BH₃⁷⁺ as a triangle with a tail: a lower bound from the local energy of a combination of Slater functions

An electron moves around these fixed nuclei, with positions (x, y, z) in bohr:
  1: charge 5 at (0.002, 0, 0)
  2: charge 1 at (−0.344, 0.2, 0)
  3: charge 1 at (−0.344, −0.2, 0)
  4: charge 1 at (0.411, 0, 0)
E is the ground-state energy. In atomic units, without the constant repulsion between the nuclei, H = −∇²/2 + V, where V is the sum over the nuclei of −(charge)/(distance from the nucleus). Write Δ for ∇².
A variational calculation with many Gaussians gives E ≈ −19.689 (computed). The task is to prove a lower bound without a basis set.

Terms that are alike share a coefficient, and are written as sums:
  Σ is over all the nuclei
  Σ_A is over nucleus 1
  Σ_B is over nuclei 2 and 3
  Σ_K is over the pairs (1, 2) and (1, 3), 0.40 apart
  Σ_L is over the pair (1, 4), 0.41 apart
Inside a sum, a is the electron's distance from the first nucleus and b from the second. So |∇a| = 1 and Δa = 2/a, and c = ∇a·∇b is the cosine of the angle between the directions to the two nuclei. Also r² = x² + y² + z².

For a positive function P, which may have cusps but no kink across a surface, the local energy of φ = P is
  W = Hφ/φ = V − ΔP/(2P).
For any state ψ, integration by parts gives ⟨ψ|H − W|ψ⟩ = ∫|∇ψ − ψ∇φ/φ|²/2 ≥ 0, so E ≥ inf W (Barta's inequality). If P is a linear combination of fixed functions, W ≥ a given bound is one linear constraint on the coefficients for each point, so the best bound comes from linear programs, and needs no integrals. Only a few constraints are active. Adding a multiple of f to P changes W at the rate ((V − W)f − Δf/2)/P. The sum of these rates, weighted by the active constraints' Lagrange multipliers, is the rate at which the best bound starts to change, so it gives the coefficient's sign. The exception is an f that outgrows P far away, as a negative coefficient would then make P negative. Limits are for ε → 0⁺. Where W diverges, the constraint is that its leading coefficient is not negative, and the rates are those of that coefficient. The rates use the printed coefficients. Multipliers and optimized values are only computed. The multipliers add up to 1, apart from those where W diverges, and negligible ones are left out. “Proved” means that P > 0 and W ≥ the bound were verified for all configurations by interval arithmetic on boxes, with 1/r as a coordinate far away, and with each pole bounded through its coefficient. Proved bounds are rounded down, and the gaps and their percentages come from the bounds and E as printed.

Far away, W tends to −k²/2 if P falls off as exp(−kr), so the bound can only approach E if k ≤ √(−2E) ≈ 6.28. Start with equal orbitals on all the nuclei, P = Σ(exp(−5.8a)). At a nucleus, W has a pole with coefficient 5.8/P minus the charge. For one nucleus of each kind:
  nucleus 1: P ≈ 1.290, coefficient −0.504
  nucleus 2: P ≈ 1.208, coefficient 3.801
  nucleus 4: P ≈ 1.115, coefficient 4.202
A negative pole leaves W unbounded below, so this gives no bound.

Each new term comes from a scan of simple ones, with exponents and constants sized from the variational calculation. Every candidate in turn is added, with all the coefficients roughly optimized, and is set aside if that fails or makes them very large. One of the rest is picked by how close its bound comes to the computed E, with a penalty for a long formula. The other candidates shown are sampled afterwards, favouring those that gain, but leaving out any that beat it or nearly tie. Pairs of the candidates shown are tried too, though some may be skipped. A pair is kept only if it looks clearly better than those tried that include the term picked and have no tiny coefficient. The search also tries dropping a term that it added earlier. These tries are reported only when they are adopted.

Round 1. About 120 candidates are tried for a term βf, including these:
  f = Σ_B(a² exp(−5.8a)), Δf = Σ_B((6 − 34.8a + 33.64a²) exp(−5.8a)). It outgrows P far away, so β ≥ 0.
  f = Σ_L((a + b)² exp(−2.9a − 2.9b)), Δf = Σ_L((4(a + b)/a − 5.8(a + b)²/a + 4(a + b)/b − 5.8(a + b)²/b + 4(1 + c) − 23.2(1 + c)(a + b) + 16.82(1 + c)(a + b)²) exp(−2.9a − 2.9b)). It outgrows P far away, so β ≥ 0.
  f = Σ_B(exp(−5.8a)), Δf = Σ_B((33.64 − 11.6/a) exp(−5.8a)).
  f = Σ_K(exp(−1.16a − 4.64b)), Δf = Σ_K((−2.32/a − 9.28/b + 1.3456(17 + 8c)) exp(−1.16a − 4.64b)).
  f = Σ_A(exp(−5.8a)), Δf = Σ_A((33.64 − 11.6/a) exp(−5.8a)).
With all the coefficients optimized again:
  f | best β | bound
  Σ_B(a² exp(−5.8a)) | no bound
  Σ_L((a + b)² exp(−2.9a − 2.9b)) | no bound
  Σ_B(exp(−5.8a)) | −0.96 | −25
  Σ_K(exp(−1.16a − 4.64b)) | −0.54 | −32
  Σ_A(exp(−5.8a)) | 8.2 | −24
Keep Σ_A(exp(−5.8a)), so that P = Σ(exp(−5.8a)) + β Σ_A(exp(−5.8a)).
With β = 8, E ≥ −23.8 is proved, which leaves a gap of 4.1 to the computed E.
At the optimum, the active constraint is:
  (1) (−0.23, 0, 0), 0.23 from nuclei 1, 2 and 3: multiplier 1

Round 2. About 120 candidates are tried for a term γf, including these:
  f = z² exp(−5.8√(0.2 + r²))/(0.2 + r²), Δf = (2/(0.2 + r²) − 40.6z²/((0.2 + r²)√(0.2 + r²)) − 14z²/(0.2 + r²)² + 33.64r²z²/(0.2 + r²)² + 29r²z²/((0.2 + r²)²√(0.2 + r²)) + 8r²z²/(0.2 + r²)³) exp(−5.8√(0.2 + r²)).
  f = z² exp(−5.8√(0.05 + r²))/(0.05 + r²), Δf = (2/(0.05 + r²) − 40.6z²/((0.05 + r²)√(0.05 + r²)) − 14z²/(0.05 + r²)² + 33.64r²z²/(0.05 + r²)² + 29r²z²/((0.05 + r²)²√(0.05 + r²)) + 8r²z²/(0.05 + r²)³) exp(−5.8√(0.05 + r²)).
  f = Σ_K((b − a) exp(−5.8b)), Δf = Σ_K((−2/a + 2/b − 11.6(b − a)/b + 11.6(c − 1) + 33.64(b − a)) exp(−5.8b)).
  f = Σ_K((a − b)² exp(−2.9a − 2.9b)), Δf = Σ_K((4(a − b)/a − 5.8(a − b)²/a − 4(a − b)/b − 5.8(a − b)²/b + 4(1 − c) + 16.82(1 + c)(a − b)²) exp(−2.9a − 2.9b)).
With all the coefficients optimized again:
  f | rate at (1) | best γ | bound
  z² exp(−5.8√(0.2 + r²))/(0.2 + r²) | −0.074 | −6.8 | −23.3
  z² exp(−5.8√(0.05 + r²))/(0.05 + r²) | −0.52 | −1.4 | −23.1
  Σ_K((b − a) exp(−5.8b)) | 1.6 | 1.3 | −21.7
  Σ_K((a − b)² exp(−2.9a − 2.9b)) | −0.54 | −3.6 | −21.9
Keep Σ_K((b − a) exp(−5.8b)), so that P = Σ(exp(−5.8a)) + β Σ_A(exp(−5.8a)) + γ Σ_K((b − a) exp(−5.8b)).
With γ = 1.3 and β = 8, E ≥ −21.8 is proved, which leaves a gap of 2.1.
At the optimum, the active constraints are:
  (1) (0.22, 0, 0), 0.19 from nucleus 4: multiplier 0.96
  (2) (−0.21, 0, 0), 0.21 from nucleus 1: multiplier 0.04

Round 3. So far k = 5.8. Try other values in P = Σ(exp(−ka)) + β Σ_A(exp(−ka)) + γ Σ_K((b − a) exp(−kb)), optimizing the coefficients for each:
  k = 4.5: set aside (meaning that the optimization failed, or made a coefficient far larger)
  k = 5: −26.22
  k = 5.4: −21.65
  k = 5.8: −21.75
  k = 6.2: −22.23
Keep k = 5.4, so that P = Σ(exp(−5.4a)) + β Σ_A(exp(−5.4a)) + γ Σ_K((b − a) exp(−5.4b)).
With γ = 1.2 and β = 7, E ≥ −21.67 is proved, which leaves a gap of 2.0.
At the optimum, the active constraints are:
  (1) (−0.16, 0, 0), 0.16 from nucleus 1: multiplier 1
  (2) (ε − 0.344, 0.2, 0), on nucleus 2: the coefficient of 1/ε in W, multiplier 0.68

Round 4. About 110 candidates are tried for a term δf, including these:
  f = Σ_A(a³ exp(−5.4a)), Δf = Σ_A((12a − 43.2a² + 29.16a³) exp(−5.4a)). It outgrows P far away, so δ ≥ 0.
  f = x exp(−10√(0.05 + r²)), Δf = (100r²x/(0.05 + r²) + 10r²x/((0.05 + r²)√(0.05 + r²)) − 50x/√(0.05 + r²)) exp(−10√(0.05 + r²)).
  f = Σ_A(a exp(−5.4a)), Δf = Σ_A((2/a − 21.6 + 29.16a) exp(−5.4a)). It outgrows P far away, so δ ≥ 0.
  f = Σ_K(exp(−2.7a − 2.7b)), Δf = Σ_K((−5.4/a − 5.4/b + 14.58(1 + c)) exp(−2.7a − 2.7b)).
  f = x² exp(−5.4√(0.05 + r²))/(0.05 + r²), Δf = (2/(0.05 + r²) − 37.8x²/((0.05 + r²)√(0.05 + r²)) − 14x²/(0.05 + r²)² + 29.16r²x²/(0.05 + r²)² + 27r²x²/((0.05 + r²)²√(0.05 + r²)) + 8r²x²/(0.05 + r²)³) exp(−5.4√(0.05 + r²)).
With all the coefficients optimized again:
  f | rates at (1), (2) | weighted sum | best δ | bound
  Σ_A(a³ exp(−5.4a)) | −0.058, −0.0048 | −0.061 | no gain (meaning under about 1% of what is left to gain)
  x exp(−10√(0.05 + r²)) | −0.13, 0.0023 | −0.13 | −1.1 | −21.56
  Σ_A(a exp(−5.4a)) | −0.075, −0.030 | −0.095 | no gain
  Σ_K(exp(−2.7a − 2.7b)) | 0.94, 0.29 | 1.1 | 0.23 | −21.50
  x² exp(−5.4√(0.05 + r²))/(0.05 + r²) | 1.3, −0.031 | 1.3 | 0.94 | −21.04
Keep x² exp(−5.4√(0.05 + r²))/(0.05 + r²), so that P = Σ(exp(−5.4a)) + β Σ_A(exp(−5.4a)) + γ Σ_K((b − a) exp(−5.4b)) + δx² exp(−5.4√(0.05 + r²))/(0.05 + r²).
With δ = 0.9, γ = 1.06 and β = 10, E ≥ −21.06 is proved, which leaves a gap of 1.4.
At the optimum, the active constraints are:
  (1) (−0.104, 0.147, 0), 0.18 from nucleus 1: multiplier 1
  (2) (ε − 0.344, 0.2, 0), on nucleus 2: the coefficient of 1/ε in W, multiplier 0.48

Round 5. About 110 candidates are tried for a term ηf, including these:
  f = Σ_L(exp(−5.4b)/(1 + a)), Δf = Σ_L((−10.8/(b(1 + a)) + 29.16/(1 + a) − 2/(a(1 + a)²) + 10.8c/(1 + a)² + 2/(1 + a)³) exp(−5.4b)).
  f = Σ_K(ab exp(−10a − 10b)), Δf = Σ_K((2a/b + 2b/a − 20a(2 + c) − 20b(2 + c) + 2c + 200ab(1 + c)) exp(−10a − 10b)).
  f = Σ_L((b² − a²) exp(−10b)), Δf = Σ_L((20a²/b − 60b − 100a² + 40ac + 100b²) exp(−10b)).
With all the coefficients optimized again:
  f | rates at (1), (2) | weighted sum | best η | bound
  Σ_L(exp(−5.4b)/(1 + a)) | −0.19, −0.0053 | −0.19 | −0.42 | −20.96
  Σ_K(ab exp(−10a − 10b)) | 0.0065, −0.0037 | 0.0047 | 120 | −20.68
  Σ_L((b² − a²) exp(−10b)) | −0.0039, −0.000092 | −0.0039 | no gain
Keep Σ_K(ab exp(−10a − 10b)), so that P = Σ(exp(−5.4a)) + β Σ_A(exp(−5.4a)) + γ Σ_K((b − a) exp(−5.4b)) + δx² exp(−5.4√(0.05 + r²))/(0.05 + r²) + η Σ_K(ab exp(−10a − 10b)).
With η = 120, δ = 0.8, γ = 0.68 and β = 11.6, E ≥ −20.7 is proved, which leaves a gap of 1.0.

So far, P = Σ(exp(−5.4a)) + 11.6 Σ_A(exp(−5.4a)) + 0.68 Σ_K((b − a) exp(−5.4b)) + 0.8x² exp(−5.4√(0.05 + r²))/(0.05 + r²) + 120 Σ_K(ab exp(−10a − 10b))
gives E ≥ −20.7. The gap is 5.1% of the binding energy, −E.

The search went further. Those steps are left out, as each gained little or was not proved, but they did lead to a better bound. The best one proved is E ≥ −20.49, which leaves a gap of 0.80, and comes from
  P = Σ(exp(−5.4a)) + 13 Σ_A(exp(−5.4a)) + 0.67 Σ_K((b − a) exp(−5.4b)) + 1.1x² exp(−5.4√(0.05 + r²))/(0.05 + r²) + 100 Σ_K(ab exp(−10a − 10b)) + 1.4 Σ_K((a² − b²) exp(−10a)) − 1.3z² exp(−5.4√(0.2 + r²))/(0.2 + r²).